Barta's bound for the Heisenberg model on a 16-site fragment of the honeycomb lattice

For 16 spins 1/2, H = Σ Sᵢ·Sⱼ over 17 bonds: 1–5, 2–3, 3–6, 4–5, 4–7, 5–8, 6–7, 6–9, 7–10, 8–11, 9–12, 10–11, 10–13, 11–14, 12–13, 12–16, 14–15. Bound the lowest energy E with total Sᶻ = 0, and the step from E to the lowest energy with Sᶻ = 1.

Bounds are rounded outwards (lower ones down, upper ones up) unless marked “about”. Errors and the step's range come from the printed bounds.

Rotating the sublattice {1,2,4,6,8,10,12,14} by π about z (Marshall) makes every exchange element −1/2, so E ≥ min Hψ/ψ for any ψ > 0 on the 12,870 configurations with 8 spins down. By Lieb–Mattis the ground state has spin (8 − 8)/2 = 0, so E is its energy. If a counts antiparallel bonds, ψ = 1 has Hψ/ψ = 4.25 − a. As a is at most 17 and averages 17×2×8×8/(16×15) = 136/15, −12.75 ≤ E ≤ −4.816.

Take ψ = tᵃ with t = 1.35. Exchanging an antiparallel bond's spins adds −½t^(the change in a) to the diagonal energy. The worst configuration at each a:
a | configurations | down spins of the worst | Hψ/ψ
17 | 2 | {1,2,4,6,8,10,12,14} | −4.25 − ½(2t⁻¹ + 2t⁻² + 10t⁻³ + 3t⁻⁴) ≥ −8.024
16 | 4 | {1,3,4,6,8,10,12,14} | −3.75 − ½(t + 2t⁻¹ + 3t⁻² + 8t⁻³ + 2t⁻⁴) ≥ −7.916
15 | 22 | {1,3,4,8,9,10,12,14} | −3.25 − ½(t + 1 + 5t⁻¹ + 2t⁻² + 5t⁻³ + t⁻⁴) ≥ −7.993
14 | 118 | {1,2,6,7,8,10,12,14} | −2.75 − ½(t³ + 1 + 6t⁻¹ + 2t⁻² + 4t⁻³) ≥ −8.064
13 | 378 | {1,2,6,7,8,12,13,14} | −2.25 − ½(2t + 3 + 8t⁻¹) ≥ −8.063
12 | 908 | {1,3,4,9,10,11,12,14} | −1.75 − ½(t³ + 2t + 3 + 6t⁻¹) ≥ −8.053
11 | 1662 | {1,2,4,9,10,11,12,14} | −1.25 − ½(2t³ + 2t + 3 + 4t⁻¹) ≥ −8.042
10 | 2280 | {2,4,5,9,11,12,13,14} | −0.75 − ½(2t³ + t² + 3t + 2 + 2t⁻¹) ≥ −7.888
9 | 2450 | {2,4,5,8,9,12,13,14} | −0.25 − ½(3t³ + 2t² + 2t + 2t⁻¹) ≥ −7.854
8 | 2186 | {2,4,5,8,9,12,13,15} | 0.25 − ½(4t³ + 2t² + 2t) ≥ −7.844
7 | 1574 | {1,2,9…14} | 0.75 − ½(t⁴ + 2t³ + 2t² + 2t) ≥ −6.544
6 | 834 | {1,3,5,6,8,9,11,14} | 1.25 − ½(2t⁴ + 2t³ + 2t) ≥ −5.882
5 | 370 | {1,2,3,5,8,10,11,13} | 1.75 − ½(t⁴ + 4t³) ≥ −4.832
4 | 60 | {2,3,6,8,9,11,14,15} | 2.25 − ½(2t⁴ + 2t³) ≥ −3.532
3 | 22 | {1…8} | 2.75 − ½(t⁴ + 2t³) ≥ −1.372
So E ≥ −8.064. Raising t worsens the row a = 12, and lowering it a = 14. Numerically, those values of a hold 17% and 20% of the true state's weight.

For comparison, H is the sum of the stars of 1, 2 and 3 bonds around {1,2,4,6,8,10,12,14}, with the minima −(1 + 2)/4, −(2 + 2)/4 and −(3 + 2)/4, so E ≥ −2×0.75 − 3×1 − 3×1.25 = −8.25.

The eigenvector certifies −7.15456 ≤ E ≤ −7.15455. Barta's and Rayleigh's bounds, each optimized, with parameters counted after symmetry and errors relative to that upper end:
  tᵃ (1 parameter): −8.060 (13%) and −6.706 (6.3%)
  a factor per bond (9 parameters, 0.2 s): −7.719 (7.9%) and −6.967 (2.6%)
  + pairs at distance 2 (21 parameters, 0.3 s): −7.604 (6.3%) and −7.029 (1.8%)
  + all pairs (56 parameters, 1 s): −7.371 (3.0%) and −7.117 (0.52%)
Rayleigh's best t is about 1.603, and at its unrounded value Barta's bound is about −12.2.

With 7 spins down, such functions give [−7.193, −6.909]. So by them alone the singlet–triplet gap lies between −7.193 + 7.117 = −0.076 and −6.909 + 7.371 = 0.462, which doesn't even show its sign. That sector's eigenvector certifies [−6.93151, −6.93150], and the two eigenvectors narrow the difference to [0.22304, 0.22306].